Second-order bounds on the dipole moment μ_z of quintet VH

VH has a bond of 1.69 Å, with z pointing from V to H. Ĥ is the Coulomb Hamiltonian of 6 electrons (18 more are frozen) in 7 orbitals: 6σ² 1δ¹ 7σ¹ 3π² of Hartree–Fock (ROHF) in def2-TZVP, and the 2 virtual combinations closest to the MINAO space. Its rounded integrals define a finite-basis problem, not the continuum one. Energies are in Eh, with totals counted from E(ROHF) = −943.431 Eh. The spin-averaged Fock levels are 6σ −0.377 (74% on H), 1δ −0.089/0.224, 7σ −0.088 (90% on V), 3π −0.079 (100% on V) and 8σ 0.280 (87% on V). Percentages are uncertified weights of orbitals on atoms and, below, of vectors in excitations i → a of the ROHF determinant (only the largest are listed).

ψ is the lowest of 35 ⁵A₂ states (in C₂v), and A is the dipole moment μ_z, Σqz over all charges q, about the centre of nuclear charge (in D). Operators are projected on these states. Enclose ⟨A⟩ in ψ with a width quadratic in the error of the trial states φ: Ritz vectors in the Hartree–Fock determinant's Krylov spaces. A sharp floor under the second level may be used. Bounds are rounded outwards. Widths are taken from the printed bounds; other table entries, intermediate steps and diagnostics use unrounded values.

As exceptions, shares of the width and ratios quoted in the text come from the printed numbers. The bound s on the sine of φ's angle to ψ is rounded up.

The one-electron matrix of A has the rounded eigenvalues −7.38, 0.34, 0.35, 0.36, 0.46 (×2), 4.07, and the frozen electrons add 6.15. Filling the unrounded ones from either end with 5 up spins and 1 down spin gives A₋ = −7.2 ≤ A ≤ A₊ = 16. The second ⁵A₂ level (86% 3π² → 1δ 8σ), rounded down, is β = 0.062. A verified Cholesky factorization of Ĥ − β plus a rank-one term proves that only ψ lies below it (this step needs the whole matrix, and is not timed below). Let E and a be the means in φ, r = (Ĥ − E)φ, σ = ‖r‖ and f = (A − a)φ. By Temple and Eckart, the sine of φ's angle to ψ is at most s = σ/√(σ² + (β − E)²).

For x ⊥ φ, subtracting [Ĥ, |x⟩⟨φ| − |φ⟩⟨x|] from A leaves ⟨A⟩ unchanged since ψ is an eigenstate (the hypervirial theorem). In φ, the mean becomes a′ = a − 2⟨r, x⟩ and the spread ρ = ‖f − Kx‖, where K is Ĥ − E projected off φ. Splitting ψ along and across φ then puts ⟨A⟩ between a′ ∓ 2sρ + s²(A∓ − a′ ∓ 2σ‖x‖), and solving Kx ≈ f removes the term linear in s.

Krylov 4 has E = −0.0034 and σ = 0.002108, so s = 0.002108/√(0.002108² + 0.0654²) ≈ 0.0323. It has a = −2.1369, ‖f‖ = 3.650 and ⟨r, f⟩ = 0.00204. On f, K has mean 0.31770 and root mean square 0.32386, so the best multiple is x = (0.31770/0.32386²) f = 3.03 f, with ρ = 3.650×√(1 − (0.31770/0.32386)²) ≈ 0.709. With x minimizing ρ among m vectors f, Kf, …:
m | ms | ρ | ‖x‖ | a′ | 2sρ | lower | upper
0 | – | 3.65 | 0 | −2.1369 | 0.235 | −2.38 | −1.88
1 | 0.5 | 0.709 | 11.1 | −2.1492 | 0.0457 | −2.21 | −2.08
2 | 0.8 | 0.457 | 11.6 | −2.1511 | 0.0295 | −2.186 | −2.102
4 | 1 | 0.110 | 12.2 | −2.1547 | 0.00710 | −2.168 | −2.128
8 | 1 | 0.00306 | 12.3 | −2.1557 | 0.000197 | −2.162 | −2.136

At m = 8 the bounds are −2.1557 − 0.000197 − 0.00104×(5.04 + 0.052) and −2.1557 + 0.000197 + 0.00104×(18.16 + 0.052). The two terms in ρ are then 1.5% of the width, against 94% at m = 0. The last x is 52% 6σ → 8σ, 32% 6σ → 7σ and 13% 7σ → 8σ, and its largest contributions to a′ − a are −0.012 (7σ → 8σ), −0.0049 (6σ → 7σ) and −0.0025 (6σ → 8σ).

Diagonalization gives −2.1559, from which these errors are counted. Each row uses the first m within 15% of its best width, and the last column divides its width by 0.193, the distance from ROHF's −2.349 to the uncertified true −2.156 (A₋ or A₊ marks a bound no better than that):
φ | dimension | σ | s | error of a | of the last a′ | width at m = 0 | m used | lower | upper | relative width
ROHF | 1 | 0.0506 | 0.633 | −0.19 | −0.053 | 17 | 2 | −6 | 7 | 67
Krylov 2 | 2 | 0.0171 | 0.256 | −0.16 | −0.016 | 5.2 | 4 | −2.6 | −0.8 | 9.3
Krylov 4 | 4 | 0.00211 | 0.0323 | 0.019 | 0.00014 | 0.50 | 8 | −2.162 | −2.136 | 0.13
Krylov 6 | 6 | 0.00125 | 0.0191 | 0.0060 | 5.8×10⁻⁶ | 0.30 | 8 | −2.1579 | −2.1491 | 0.046

From Krylov 2 to Krylov 6, s falls 13-fold, the plain width 17-fold and the corrected one 200-fold. The ROHF value, −2.34906, is first excluded by Krylov 4, and Krylov 6 proves that correlation in this space raises ⟨A⟩ by 0.1911 to 0.2000 D. ⟨A⟩ is negative, as Krylov 2 is the first to prove, so that the H end is the negative one. Of the uncertified shift, 0.193, changes of occupation (chiefly 6σ −0.009 and 8σ +0.009) supply 0.062. The other 0.131 is off-diagonal, A_pq times the density matrix, with its largest terms from 6σ–8σ (2×2.14×0.0379 ≈ 0.16) and 7σ–8σ (2×0.846×(−0.0163) ≈ −0.028).

Changing V–H from 1.69 Å, with new orbitals, Krylov 6 gives:
V–H | ROHF | range | s | m | ρ | a′ | lower | upper
1.50 Å | −2.03 | [−6.7, 14.7] | 0.012 | 8 | 0.0016 | −1.7744 | −1.7751 | −1.7721
1.90 Å | −2.86 | [−7.7, 17.1] | 0.024 | 8 | 0.0044 | −2.705 | −2.709 | −2.694
2.00 Å | −3.15 | [−8, 17.5] | 0.025 | 8 | 0.0048 | −3.011 | −3.015 | −2.998

So ⟨A⟩ falls at each step from 1.50 Å to 2.00 Å.